Random isotopes in a harmonic Laves graph: the zero-point energy

Atoms of mass 1 on the infinite Laves graph (the cubic (10,3)-a net) have one displacement x each. A site has 3 neighbours. A bond costs ½K(x_i − x_j)², with K = 1. Independently, with probability 1/5, each atom has its mass multiplied by 3.
Bound the quantum ground-state energy per atom, e, with ħ = 1.

Bounds and ranges, including those in percent, are rounded outwards (lower ends down, upper ends up). Gaps and other percentages come from the printed bounds.

Let ξ = 1 or 1/3 be the factor on an atom's inverse mass, so that ξ_k = ⟨ξᵏ⟩ = 13/15, 37/45, 109/135, 65/81, 973/1215. With D the force-constant matrix in mass-weighted coordinates, e = ½ tr √D per atom. This is 0.81909 to 0.81918 if every ξ = 1, and 0.47290 to 0.47295 if every ξ = 1/3. It is jointly concave in the ξ's and, as a trace norm, jointly convex in their square roots. By Jensen's inequality, the uniform crystal with ξ = 13/15 gives e ≤ 0.7627, and that with ξ = 0.838 ≤ ⟨√ξ⟩² gives e ≥ 0.7498. The latter is also the energy of two pure domains, up to rounding.

At most μ₀ = 1 mode per atom can have ω > 0. The moments μ_k = tr Dᵏ per atom are sums over closed walks on the atoms. Staying has the weight 3/m, and stepping along a bond −K/m. Using one atom j times brings a factor ξ_j:
μ₁ = 3ξ₁ = 2.6
μ₂ = 9ξ₂ + 3ξ₁² = 724/75
μ₃ = 27ξ₃ + 27ξ₁ξ₂ = 41.04
μ₄ = 81ξ₄ + 108ξ₁ξ₃ + 57ξ₂² + 12ξ₁²ξ₂ = 209834/1125
μ₅ = 243ξ₅ + 405ξ₁ξ₄ + 450ξ₂ξ₃ + 90ξ₁²ξ₃ + 90ξ₁ξ₂² = 882.32

Now 2e sums ω over the modes, and μ_k sums ω²ᵏ. By Hölder's inequality, e ≤ ½√(μ₀μ₁) ≤ 0.8063 and e ≥ ½√(μ₁³/μ₂) ≥ 0.6746. Polynomials that are nonnegative for ω ≥ 0 and have no odd power beyond ω, summed over the modes, do better:
(ω − 1)²(ω − 2)²(ω² + 6ω + 11) = ω⁶ − 12ω⁴ + 75ω² − 108ω + 44 ≥ 0, so 216e ≤ 44μ₀ + 75μ₁ − 12μ₂ + μ₃, or e ≤ 0.7602.
ω(ω − 1.5)²(ω − 2)²(244ω³ + 1708ω² + 4309ω + 4116) = 244ω⁸ − 3194ω⁶ + 16155.25ω⁴ − 47655ω² + 37044ω ≥ 0, so 74088e ≥ 47655μ₁ − 16155.25μ₂ + 3194μ₃ − 244μ₄, or e ≥ 0.7224.

Such polynomials with n double roots need the moments up to μ_2n, and the best roots are Gauss nodes. The moments are exact, from an expansion in the fluctuations of ξ with the listed number of terms.
n | μ_2n/μ_(2n−1) | terms | e ≥ | e ≤ | gap/upper bound | seconds from n − 1 to n
2 | 4.54 | 60 | 0.727 | 0.760 | 4.3% | 0.002
3 | 4.86 | 276 | 0.7418 | 0.7533 | 1.5% | 0.003
4 | 5.03 | 1228 | 0.7469 | 0.7519 | 0.66% | 0.006
5 | 5.14 | 5326 | 0.74893 | 0.75136 | 0.32% | 0.02
6 | 5.21 | 22730 | 0.74981 | 0.75116 | 0.18% | 0.08
8 | 5.32 | 406478 | 0.75048 | 0.75101 | 0.071% | 2
9 | 5.35 | 1711246 | 0.75062 | 0.75098 | 0.048% | 9
In all, 0.75062 ≤ e ≤ 0.75098.

The random mixture lies 0.09% to 0.16% above two pure domains, so zero-point motion strictly favours demixing. At other probabilities, with n = 8 or the domains for the lower bound:
probability | μ₁ | μ₂ | e ≥ | e ≤ | excess over domains
0.1 | 2.8 | 811/75 | 0.78475 | 0.78518 | 0.02% to 0.10%
0.25 | 2.5 | 109/12 | 0.73330 | 0.73387 | 0.09% to 0.19%
0.5 | 2 | 19/3 | 0.64698 | 0.64770 | 0.1% to 0.3%
0.75 | 1.5 | 3.75 | 0.55995 | 0.56076 | 0.07% to 0.24%
0.9 | 1.2 | 2.28 | 0.50751 (domains) | 0.50823 | at most 0.15%